Bound states of a waveguide link with two leads

← A ·
· B C
· · ↓

The lettered columns are 2 and 1 wide, and the rows, from the top, 2 and 3 high. Each arrow continues its row or column to infinity. With hard walls, bound the eigenvalues λₙ of −∇² below the continuum.

Bounds are rounded outwards (lower ones down, upper ones up). Gaps and binding energies come from the printed numbers.

The leads are 1 and 2 wide, so the continuum's edge is π²/4 = 2.467401. Cutting off the leads and separating these pieces, with Neumann conditions on all sides that aren't entirely wall, can only lower any level that lies below the edge:

piece | size | hard on | levels/π²
A | 2×2 | right, top | (1/4)² + (1/4)² = 1/8; too high: (1/4)² + (3/4)² = 5/8
B | 2×3 | left, bottom | (1/4)² + (1/6)² = 13/144; too high: (1/4)² + (1/2)² = 5/16
C | 1×3 | right, top | too high: (1/2)² + (1/6)² = 5/18

With two values below 1/4, at most two levels lie there. Hard walls around BC (3×3, with 2/9) prove at least one.

Cut each lead off. A hard wall at the cut raises the levels. A Robin wall with the coefficient κ = √(t − ε), where t is that lead's threshold, can only lower any level that lies below the energy ε. With ε at the edge, finite elements (Lehmann–Goerisch from below, Ritz from above) bracket the count:

lead kept, in widths | Robin levels ≥ | hard levels ≤ | count | time
0 | 1.728, 2.441, 4.505 | 1.908, 3.465 | 1 to 2 | 0.3 s
1/2 | 1.814, 2.469 | 1.842, 2.820 | 1 | 0.4 s
3/2 | 1.827, 2.468 | 1.829, 2.578 | 1 | 0.5 s

Putting ε at the level gives the lower bound below, and trial tails that decay at the rate κ give the upper one. Binding is the edge minus the upper bound.

n | widest lead's κ | lower | upper | binding/edge | gap/binding
1 | 0.7995 | 1.82801 | 1.82805 | 25.9% | 0.0063%

So exactly one level lies below the edge. The maps give the trial probabilities in percent (uncertified).

n = 1, with 3% in the leads:
15  ·
69 13